Temple and Lehmann bounds for the Gaussian-screened Coulomb potential in the s wave

In the continuum in three dimensions, H = −½∇² + V(r) in atomic units, with V(r) = −e^(−0.0002r²)/r. Bound the lowest level E with ℓ = 0, using N-term polynomials in r times r e^(−r) or in r² times r e^(−0.3r²) as reduced radial functions. Errors are relative to the binding energy.

Bounds are rounded outwards (lower ones down, upper ones up). Errors and the gap come from the printed numbers; errors marked "under" are worst cases, rounded up.

Temple's bound, E ≥ ⟨H⟩ − σ²/(ρ − ⟨H⟩) with σ² = ⟨H²⟩ − ⟨H⟩², follows from (H − E)(H − ρ) ≥ 0. It needs a ρ above ⟨H⟩ and no higher than the rest of this sector's spectrum. Interval arithmetic shows V ≥ −1/r. That Coulomb potential, a constant plus ½[−b/r] with b = 2, adds ½[−b²/(2n + 2)²] to that constant for n nodes. It therefore has its second level at ½[−(2/4)²] ≈ −0.1250, so take ρ = −0.125. For reference, node counting gives −0.499700210 < E < −0.499700209. The tables give the N-term Ritz upper bound, that state's variance and Temple bound, and Lehmann's lower bound. Brackets give errors from the middle of the node count's interval.

For u = r e^(−r), Hu/u = 1/r − 0.5 − e^(−0.0002r²)/r. ⟨1/r⟩ = 1 and ⟨e^(−0.0002r²)/r⟩ ≈ 0.999700149895, so ⟨H⟩ ≈ −0.499700149895. The square is 1/r² − 1/r + 0.25 − 2e^(−0.0002r²)/r² + e^(−0.0002r²)/r + e^(−0.0004r²)/r², so ⟨H²⟩ ≈ 2.00000000 − 1.00000000 + 0.25000000 − 3.99960012 + 0.99970015 + 1.99960024 ≈ 0.2497003 and σ² ≈ 2.991×10⁻⁸, from unrounded values. Temple subtracts (2.991×10⁻⁸)/0.3747 ≈ 7.982×10⁻⁸.
With u normalized and ru added, the matrices of 1, H and H² are S ≈ [[1, 1.5], [1.5, 3]], H ≈ [[−0.4997, −0.7494], [−0.7494, −0.998502]] and G ≈ [[0.2497, 0.374501], [0.374501, 1.2491]]. From the unrounded entries, Ritz's equation is λ² + 0.332534232λ − 0.0835328641 ≈ 0. Lehmann's bound, the best Temple bound in the span, is the root below ρ of det(G − ρH − λ(H − ρS)), here λ² − 2.70896570λ − 1.60337108 ≈ 0.
N | Ritz | its σ² | its Temple bound | Lehmann
1 | −0.4997001498 (0.000012%) | 2.99×10⁻⁸ | −0.499700230 (4.1×10⁻⁶%) | −0.499700230 (4.1×10⁻⁶%)
2 | −0.499700194 (3.1×10⁻⁶%) | 5.97×10⁻⁸ | −0.49970036 (0.000030%) | −0.499700224 (2.9×10⁻⁶%)
3 | −0.4997002096 (under 2×10⁻⁷%) | 3.82×10⁻¹³ | −0.4997002097 (under 2×10⁻⁷%) | −0.4997002097 (under 2×10⁻⁷%)
At N = 3, the Ritz state's innermost 1% of probability carries 71% of σ², and its outermost 1% carries 8%.

For u = r e^(−0.3r²), Hu/u = 0.9 − 0.18r² − e^(−0.0002r²)/r. ⟨r²⟩ = 5/2 = 2.5 and ⟨e^(−0.0002r²)/r⟩ = 1200√15/(3001√π) ≈ 0.873747, so ⟨H⟩ ≈ −0.423747. The square is 0.81 − 0.324r² + 0.0324r⁴ − 1.8e^(−0.0002r²)/r + 0.36r e^(−0.0002r²) + e^(−0.0004r²)/r², so ⟨H²⟩ ≈ 0.810000 − 0.810000 + 0.337500 − 1.572745 + 0.524074 + 1.199600 ≈ 0.48843 and σ² ≈ 0.3089. Temple subtracts 0.3089/0.2987 ≈ 1.034.
Adding r²u gives S ≈ [[1, 2.5], [2.5, 10.4167]], H ≈ [[−0.423747, −1.08076], [−1.08076, −1.41342]] and G ≈ [[0.488429, 0.718042], [0.718042, 3.10091]]. From the unrounded entries, Ritz's equation is λ² + 0.101676λ − 0.136587 ≈ 0. Lehmann's is λ² − 0.0473631λ − 1.67616 ≈ 0.
N | Ritz | its σ² | its Temple bound | Lehmann
1 | −0.4237 (15%) | 0.3089 | −1.458 (192%) | −1.458 (192%)
2 | −0.4238 (15%) | 0.3018 | −1.434 (187%) | −1.272 (155%)
3 | −0.4679 (6.4%) | 0.283 | −1.294 (159%) | −0.987 (98%)
4 | −0.469 (6.1%) | 0.2937 | −1.323 (165%) | −0.939 (88%)
6 | −0.4815 (3.6%) | 0.2906 | −1.297 (160%) | −0.811 (62%)
8 | −0.4869 (2.6%) | 0.285 | −1.275 (155%) | −0.734 (47%)
At N = 8 (70 ms), the Ritz state's innermost 1% of probability carries 82% of σ², and its outermost 1% carries 1%.

With ρ = −0.125, the tables give at best −0.4997002097 ≤ E ≤ −0.4997002096, a gap of 2.0×10⁻⁸%.